An exciton in a polarizable monolayer in a magnetic field

The Rytova–Keldysh attraction with screening length r₀ = 0.5 is v = ∫₀^∞ e^(−t) dt/√(r² + 0.25t²). In excitonic units the relative motion in the continuum plane has H = −½∇² + V, with V = −v + 0.005r² for equal masses and zero pseudomomentum in a field B = 0.2. Enclose E, the lowest level with angular momentum m = 0.

Bounds are rounded outwards (lower ones down, upper ones up), and coefficients so as to lower each tangent and raise the parabola. Gaps and percentages come from the printed numbers.

Near 0, v ≈ 2 ln(0.5615/r) + 4r, and far out v ≈ 1/r − 0.25/r³. Since V ≥ −1/r, the Coulomb level with no nodes, n = 1/2, gives E ≥ −1²/(2·0.5²) = −2. V is convex in 1/r, so it lies above its tangent at r = 0.47, −0.466 − 0.5218/r. Hence E ≥ −0.466 − 0.5218²/(2·0.5²) ≥ −1.011. V is concave in r², so it lies below the parabola −1.08 + 0.2313r² that touches at r = 1.2. Its frequency is ω = √0.4626, so E ≤ −1.08 + ω ≤ −0.399.

The positive function ψ = (r + 0.34)^(0.374) exp(−1.28r) has
  Hψ/ψ = V − 0.8192 + 0.09/r + 1.02872/(r + 0.34) + 0.117062/(r + 0.34)².
Interval arithmetic shows that this exceeds −0.777 everywhere, so by Barta's theorem E does too.
Some values, each from the unrounded v:
r | r·v | V | tangent | parabola | Hψ/ψ
0.03 | 0.179 | −5.97 | −17.9 | −1.08 | −0.155
0.1 | 0.379 | −3.79 | −5.68 | −1.08 | −0.771
0.2 | 0.538 | −2.69 | −3.08 | −1.07 | −0.752
0.5 | 0.755 | −1.51 | −1.51 | −1.02 | −0.757
0.7 | 0.822 | −1.17 | −1.21 | −0.967 | −0.765
1 | 0.881 | −0.876 | −0.988 | −0.849 | −0.772
2 | 0.955 | −0.457 | −0.727 | −0.155 | −0.771
5 | 0.991 | −0.0731 | −0.570 | 4.70 | −0.678

Temple's E ≥ ⟨H⟩ − variance/(ρ − ⟨H⟩) needs a floor ρ under all but one level of m = 0. The tangent at r = 2.2, with n = 3/2, gives 0.0442 − 1.006²/(2·1.5²) ≥ −0.1807. That is used as ρ. The trial φ = (1 + 1.7r)exp(−1.7r) has Hφ = (2.89 − 2.4565r)exp(−1.7r) + Vφ, so ⟨H⟩ ≈ 0.482 − 1.243 + 0.006 = −0.755, the first term being kinetic, with variance 0.0525. Subtracting 0.0525/0.574 gives E ≥ −0.847.

Lehmann's and Ritz's bounds from (1 + αr)exp(−αr), with a geometric sequence of α chosen afresh in each row. The moments (uncertified) are Ritz's, and the variance is that of the mixture with the highest Temple bound. Gaps are relative to the last ⟨v⟩.
functions | first α | ratio | ⟨r⟩ | ⟨v⟩ | variance | lower | upper | gap/⟨v⟩ | seconds, given the α
1 | 1.7 | – | 0.915 | 1.24 | 0.053 | −0.847 | −0.755 | 0.077 | 0.03
2 | 1.4 | 3 | 1.04 | 1.17 | 0.0091 | −0.775 | −0.758 | 0.014 | 0.02
3 | 1.4 | 2 | 0.998 | 1.20 | 0.0055 | −0.7695 | −0.7607 | 0.0073 | 0.02
5 | 0.5 | 3 | 0.991 | 1.20 | 0.0012 | −0.7625 | −0.7607 | 0.0015 | 0.03
8 | 0.7 | 2 | 0.987 | 1.20 | 1.0e-4 | −0.76105 | −0.76091 | 1.2e-4 | 0.04
12 | 0.09 | 2 | 0.986 | 1.20 | 1.7e-5 | −0.760959 | −0.760936 | 1.9e-5 | 0.05
17 | 0.6 | 1.5 | 0.986 | 1.20 | 6.7e-7 | −0.7609398 | −0.7609386 | 1.0e-6 | 0.08

So −0.7609398 ≤ E ≤ −0.7609386. Half of the variance comes from r < 0.058 with one function, and from r < 2.9e-4 with 17. Relative to ⟨v⟩, the earlier lower bounds fall short of the best upper one by 103% (Coulomb), 21% (tangent) and 1.3% (Barta).

Some low levels:
m, level | tangent | parabola | lower | upper
0, 1 | −1.011 | −0.399 | −0.7610 | −0.7609
1, 1 | −0.1807 | −0.0594 | −0.1432 | −0.1431
0, 2 | −0.1807 | 0.1036 | −0.0582 | −0.0579
2, 1 | 0.0278 | 0.1036 | 0.0686 | 0.0687
1, 2 | 0.0278 | 0.2347 | 0.1408 | 0.1409
0, 3 | 0.0278 | 0.3542 | 0.2153 | 0.2159
So 2p lies at least 0.0849 below 2s.